Spin conditions in density-matrix bounds: RuCl, (9e, 7o)

The bond length is set to 2.22 Å. H is the Coulomb Hamiltonian of 9 electrons in the 7 natural orbitals of a CASSCF/def2-SVP (core potential on Ru) solution, averaged equally over ⁴A₂ and ⁶A₁, with 12 inner orbitals (6 a₁, 3 b₁, 3 b₂) kept full. This finite model is defined by its integrals in double precision, and its lower bounds say nothing about the continuum.

Orbitals (C2v labels; main atomic weights):
1 (a₁): σ; Cl 3p 86%, Ru 4d 10%
2 (a₁): Ru 4dδ
3 (b₁), 4 (b₂): Ru 4dπ
5 (a₂): Ru 4dδ
6 (a₁): σ on Ru; Ru 4d 72%, Ru 5s 23%
7 (a₁): σ on Ru; Ru 5s 63%, Ru 4d 16%, non-valence 13%

The determinant Φ with occupations |2122110⟩ and unpaired spins up lies at −553.4658 hartree. E is H's lowest quartet eigenvalue, in millihartree (mEh) from there, and −E will be called the correlation energy. How much does each way of imposing the spin tighten the lower bound, and can the bounds order the quartet and the sextet of this H?

Energy bounds are rounded outwards (lower ones down, upper ones up). The gaps and percentages that follow come from the printed numbers.

⟨H⟩ is linear in the one- and two-electron density matrices (the moments), so its minimum under conditions that every state obeys is a lower bound, here certified in interval arithmetic. The minimizing moments are called the optimum. With annihilators a, occupations n = a†a and their total N, ⟨B†B⟩ ≥ 0 for any linear combination B of monomials aa (D), a†a† (Q) or a†a (G). For aaa (T1) or a†aa (T2), the three-electron terms cancel in ⟨B†B + BB†⟩ ≥ 0. T2′ is ⟨B†B + CC†⟩ ≥ 0, where C is of type a†aa and B adds single annihilators to it.

Full CI (60 ⁴A₂ functions) gives a state Ψ with the leading weights |2122110⟩ 0.845, |2211210⟩ 0.135, |1122111⟩ 0.0041, |2211201⟩ 0.0031, |2111211⟩ 0.0026, |2120112⟩ 0.0018 and occupations 1.991, 1.142, 1.852, 1.852, 1.142, 0.998, 0.024. Another quartet lies only about 2.2 mEh higher, so an optimum may resemble a mixture of states more than Ψ. Ψ proves E ≤ −15.431 and is numerically exact, so a lower bound's gap to that is its own slack. The lowest doublet (²B₂, led by |2212110⟩ 0.508, |2121210⟩ 0.233) is at most 39.5 and the lowest sextet (⁶A₁, led by |2211111⟩ 0.998, |1211121⟩ 0.0013) is at most −23.009.

With only ⟨X(N − 9)⟩ = 0, for X = 1 or a†a, every spin is admitted, so the sextet caps the bound at −23.009. ⟨X(S_z − 3/2)⟩ = 0 admits every S ≥ 3/2, so the sextet caps that bound at −23.009. ⟨S²⟩ = 15/4 on spin-averaged moments admits mixtures, such as 5/8 doublet and 3/8 sextet (5/8×3/4 + 3/8×35/4 = 15/4). Those trial states give 5/8×39.5 + 3/8×(−23.009) ≈ 16.1, which is above E, so this mixture does no harm. One can also fix ⟨S²⟩ together with any S_z of the quartet. In the top component, S_z = 3/2, which is Ψ's and has 6 ↑ and 3 ↓ electrons, ⟨S₋S₊⟩ = 15/4 − 3/2×5/2 = 0, so ⟨XS₊⟩ = 0 as well.

Lower bounds on E, with gaps over the correlation energy:
imposed | moments | DQG | DQG+T1 | DQG+T1+T2′ | seconds | ⟨S²⟩ at DQG
no spin | 215 | −38.2 (148%) | −37.2 (141%) | −27.70 (80%) | 0.2/0.3/1.6 | 6.06
S², averaged | 215 | −35.43 (130%) | −34.22 (122%) | −21.46 (39%) | 0.2/0.3/1.2 | 3.75
S_z = 3/2 alone | 513 | −34.79 (125%) | −24.52 (59%) | −23.49 (52%) | 0.6/1.1/5.8 | 7.93
S², S_z = 1/2 | 513 | −34.88 (126%) | −33.76 (119%) | −19.51 (26%) | 0.6/1.0/6.3 | 3.75
S², S_z = 3/2, S₊ | 513 | −17.227 (12%) | −15.811 (2.5%) | −15.495 (0.41%) | 0.7/1.2/7.6 | 3.75

The top component closes 91% of the averaged DQG gap. In a true quartet, the projection theorem gives that component's n↑, n↓ = n/2 ± 2/5 ⟨s·S⟩ for an orbital with occupation n and spin s. At the DQG optima (uncertified):
orbital | n↑, n↓ in Ψ | top component | averaged n | averaged ⟨s·S⟩ | implied n↑, n↓
1 | 0.997, 0.995 | 0.996, 0.993 | 1.987 | −0.022 | 0.985, 1.002
2 | 1.000, 0.142 | 0.999, 0.177 | 1.340 | 0.811 | 0.994, 0.346
3 | 0.995, 0.856 | 0.989, 0.809 | 1.475 | 0.660 | 1.002, 0.474
4 | 0.995, 0.856 | 0.989, 0.809 | 1.475 | 0.660 | 1.002, 0.474
5 | 1.000, 0.142 | 0.999, 0.149 | 1.336 | 0.811 | 0.992, 0.344
6 | 0.994, 0.004 | 0.983, 0.053 | 1.322 | 0.827 | 0.992, 0.330
7 | 0.019, 0.005 | 0.045, 0.010 | 0.065 | 0.002 | 0.033, 0.032
No quartet has n₁↓ = 1.002, n₃↑ = 1.002 or n₄↑ = 1.002.

With S_z = 3/2 alone, the DQG optimum breaks ⟨XS₊⟩ = 0 for X = a†₃↓a₃↑.
term of XS₊ | Ψ | that optimum
a†₁↑a†₃↓a₃↑a₁↓ | 0.000 | 0.000
a†₂↑a†₃↓a₃↑a₂↓ | 0.000 | 0.097
n₃↓ − n₃↑n₃↓ | 0.001 | 0.160
a†₃↓a†₄↑a₄↓a₃↑ | −0.001 | 0.145
a†₃↓a†₅↑a₅↓a₃↑ | 0.000 | 0.105
a†₃↓a†₆↑a₆↓a₃↑ | 0.000 | 0.130
a†₃↓a†₇↑a₇↓a₃↑ | 0.000 | 0.140
sum | 0.000 | 0.777

Even in the top component, the DQG optimum violates T1, for example on orbitals 2 [Ru 4dδ], 3, 4 [Ru 4dπ], 5 [Ru 4dδ] and 6 [σ on Ru]. Take B₁ = a₆↑a₄↓a₃↓ and B₂ = a₆↑a₅↓a₂↓ (braces are anticommutators).
rounded mean of | Ψ | DQG
{B₁†, B₁} = n₃↓n₄↓n₆↑ + (1−n₃↓)(1−n₄↓)(1−n₆↑) = 1 − n₃↓ − n₄↓ − n₆↑ + n₃↓n₄↓ + n₃↓n₆↑ + n₄↓n₆↑ | 0.853 | 0.782
{B₂†, B₂} = n₂↓n₅↓n₆↑ + (1−n₂↓)(1−n₅↓)(1−n₆↑) | 0.138 | 0.113
{B₁†, B₂} = [n₆↑ + (1−n₆↑)]a†₃↓a†₄↓a₅↓a₂↓ = a†₃↓a†₄↓a₅↓a₂↓ | 0.338 | 0.308
In the last column the cross term's size exceeds the Cauchy–Schwarz limit √(0.782×0.113) = 0.297. For B = B₁ − 3B₂, ⟨B†B + BB†⟩ = 0.782 + 9×0.113 − 6×0.308 = −0.049, against 0.067 in Ψ. Alone, this 2×2 block gives E ≥ −17.122, closing 5.8% of the gap.

There too, the DQG optimum violates T2, for example on orbitals 2 [Ru 4dδ], 3, 4 [Ru 4dπ], 5 [Ru 4dδ] and 7 [σ on Ru]. Take B₁ = a†₇↑a₄↓a₃↓ and B₂ = a†₇↑a₅↓a₂↓.
rounded mean of | Ψ | DQG
{B₁†, B₁} = n₃↓n₄↓(1−n₇↑) + (1−n₃↓)(1−n₄↓)n₇↑ = n₇↑ + n₃↓n₄↓ − n₃↓n₇↑ − n₄↓n₇↑ | 0.850 | 0.796
{B₂†, B₂} = n₂↓n₅↓(1−n₇↑) + (1−n₂↓)(1−n₅↓)n₇↑ | 0.145 | 0.112
{B₁†, B₂} = [(1−n₇↑) + n₇↑]a†₃↓a†₄↓a₅↓a₂↓ = a†₃↓a†₄↓a₅↓a₂↓ | 0.338 | 0.308
In the last column the cross term's size exceeds the Cauchy–Schwarz limit √(0.796×0.112) = 0.299. For B = B₁ − 3B₂, ⟨B†B + BB†⟩ = 0.796 + 9×0.112 − 6×0.308 = −0.044, against 0.127 in Ψ. Alone, this 2×2 block gives E ≥ −17.188, closing 2.2% of the gap.

With averaged moments, the DQG optimum violates T1, for example on orbitals 3, 4 [Ru 4dπ] and 7 [σ on Ru]. Take B₁ = a₇↑a₄↑a₃↓ and B₂ = a₇↑a₄↓a₃↑.
rounded mean of | averaged Ψ | DQG
{B₁†, B₁} = n₃↓n₄↑n₇↑ + (1−n₃↓)(1−n₄↑)(1−n₇↑) = 1 − n₃↓ − n₄↑ − n₇↑ + n₃↓n₄↑ + n₃↓n₇↑ + n₄↑n₇↑ | 0.028 | 0.042
{B₂†, B₂} = n₃↑n₄↓n₇↑ + (1−n₃↑)(1−n₄↓)(1−n₇↑) | 0.028 | 0.042
{B₁†, B₂} = [n₇↑ + (1−n₇↑)]a†₃↓a†₄↑a₄↓a₃↑ = a†₃↓a†₄↑a₄↓a₃↑ | 0.022 | 0.048
In the last column the cross term's size exceeds the Cauchy–Schwarz limit √(0.042×0.042) = 0.042. For B = B₁ − B₂, ⟨B†B + BB†⟩ = 0.042 + 0.042 − 2×0.048 = −0.012, against 0.012 in the averaged Ψ.

The sextet is bounded with averaged moments and ⟨S²⟩ = 35/4. With the top component's bounds and the two trial energies, that encloses its height above the quartet.
conditions | sextet ≥ | at least | at most
DQG | −33.90 | −33.90 − (−15.431) = −18.469 | −23.009 − (−17.227) = −5.782
DQG+T1 | −27.96 | −27.96 − (−15.431) = −12.529 | −23.009 − (−15.811) = −7.198
DQG+T1+T2′ | −26.84 | −26.84 − (−15.431) = −11.409 | −23.009 − (−15.495) = −7.514
DQG proves that the sextet is the lower of the two in these orbitals, and the last rung pins the splitting to a width of 3.895, or 51% of the trial energies' difference.